Rydberg blockade on a 16-site patch of the honeycomb lattice, at detuning Δ = 1

16 atoms sit on a triangular grid of spacing 1 (dots are empty):
 .   .   1   2   .
   .   3   .   4   5
 .   .   6   7   .
   8   9   .  10   .
11   .  12  13   .
  14  15   .  16   .
A radius of 2.3 blockades 56 pairs. No such pair may be doubly excited. In units of half the Rabi frequency, H = −Σ σˣᵢ − Δk on the allowed configurations, where k counts excited atoms and Δ = 1. Bound the lowest energy E₀.

Bounds, including those on Hψ/ψ, ⟨k⟩ and the cliques' levels, are rounded outwards (lower ones down, upper ones up). Widths come from the printed bounds.

Keeping the blockade only inside the cliques {1,2,3,4,6,7}, {5}, {8,9,11,12,14,15}, {10,13,16} enlarges the space, which can only lower the energy. Each clique is then a superatom whose drive grows as √size, with lowest level −(1 + √(1 + 4×6))/2 = −3, −(1 + √(1 + 4×3))/2 > −2.303 and −(1 + √(1 + 4×1))/2 > −1.619, so E₀ ≥ −2×3 − 2.303 − 1.619 = −9.922.

Off-diagonal elements are ≤ 0, so E₀ ≥ min Hψ/ψ for any ψ > 0 (Barta). The N(k) configurations with k excitations leave at most F(k) atoms free to be excited. Take ψ = 0.64ᵏ. Then Hψ/ψ (last column) is lowest for an excited set that leaves the most free:
k | N | such a set | its free atoms | F | −k/0.64 − k − 0.64F ≥
0 | 1 | {} | {1…16} | 16 | −10.24
1 | 16 | {5} | {1,3,6,8,9,11…16} | 11 | −9.61
2 | 64 | {1,5} | {8,9,11…16} | 8 | −10.25
3 | 66 | {1,5,16} | {8,9,11,14} | 4 | −10.25
4 | 13 | {1,5,8,13} | {} | 0 | −10.25
So this ψ gives E₀ ≥ −10.25. From above, ψ = 0.6ᵏ weights the rows by N×0.36ᵏ ≈ 1, 5.76, 8.29, 3.08, 0.218. The unrounded weights give ⟨k⟩ ≥ 1.768, so E₀ ≤ −(1 + 2/0.6)⟨k⟩ ≤ −7.66.

Now let ψ be any function of k. Barta gives E₀ ≥ −10.17 if every ratio r(k) = ψ(k+1)/ψ(k) has F(k)r(k) ≤ 10.17 − k − k/r(k−1). Rounding each down:
  r(0) = 10.17/16 → 0.635
  r(1) = (10.17 − 1 − 1/0.635)/11 → 0.69
  r(2) = (10.17 − 2 − 2/0.69)/8 → 0.658
  r(3) = (10.17 − 3 − 3/0.658)/4 → 0.652
and finally 10.17 − 4 − 4/0.652 ≈ 0.035 ≥ 0. This is a tridiagonal eigenproblem with squared off-diagonals (k+1)F(k) = 16, 22, 24, 16. Rayleigh's upper bound replaces F(k) by its mean (k+1)N(k+1)/N(k), giving 16, 2²×64/16 ≈ 16.0, 3²×66/64 ≈ 9.28, 4²×13/66 ≈ 3.15.

Or each excited atom brings its own factor:
atoms | neighbours | factor | true occupation ≈
5 | 5: {2,4,7,10} | 1.13 | 0.55
16 | 16: {10,12,13,15} | 0.87 | 0.40
1 | 1: {2,3,4,6,7} | 0.68 | 0.32
11, 14 | 11: {8,9,12,14,15} | 0.61 | 0.22
2 | 2: {1,3…7} | 0.47 | 0.03
3 | 3: {1,2,4,6,7,8,9} | 0.66 | 0.14
4 | 4: {1,2,3,5,6,7,10} | 0.3 | 0.02
8 | 8: {3,6,9,11,12,14,15} | 0.58 | 0.09
13 | 13: {6,7,9,10,12,15,16} | 0.79 | 0.17
15 | 15: {8,9,11,12,13,14,16} | 0.47 | 0.02
10 | 10: {4,5,6,7,9,12,13,16} | 0.47 | 0.02
6 | 6: {1,2,3,4,7,8,9,10,12,13} | 0.61 | 0.06
7 | 7: {1…6,9,10,12,13} | 0.29 | 0.01
9 | 9: {3,6,7,8,10…15} | 0.55 | 0.04
12 | 12: {6…11,13,14,15,16} | 0.26 | 0.01
Of the 160 configurations, none is worse than the first of these three:
  {2,10,15} excited, none free: −3 − 3/0.47 ≥ −9.383
  none excited, all free: −0.68 − 3×0.47 − 0.66 − 0.3 − 1.13 − 3×0.61 − 0.29 − 0.58 − 0.55 − 0.26 − 0.79 − 0.87 ≥ −9.350
  {1,5,8,13} excited, none free: −4 − 1/0.68 − 1/1.13 − 1/0.58 − 1/0.79 ≥ −9.346
So E₀ ≥ −9.383, against −10.25 with one factor.

Barta's and Rayleigh's bounds, each optimized separately, with parameters counted after symmetry and widths relative to the 4.2901 that driving provably gains below −4:
  ψ(k), from the two tridiagonal eigenvalues (4 parameters): [−10.1602, −7.7645], 56%
  a factor per excited atom (15 parameters): [−9.3338, −8.2527], 25%
  × a function of k (18 parameters): [−8.8260, −8.2655], 13%
  × a factor per free atom (31 parameters): [−8.4057, −8.2879], 2.7%
  × pair factors at distance 2 in the blockade graph (65 parameters, 0.1 s): [−8.3515, −8.2892], 1.5%
  eigenvector (all 160 configurations): [−8.2902, −8.2901]

Elsewhere ψ(k) gives [−3.24, −2.95] at Δ = −4, [−7.88, −6.15] at Δ = 0, [−12.90, −10.08] at Δ = 2 and [−80.80, −80.15] at Δ = 20. For large Δ the ends approach −4Δ − 16/Δ and −4Δ − 3.15/Δ.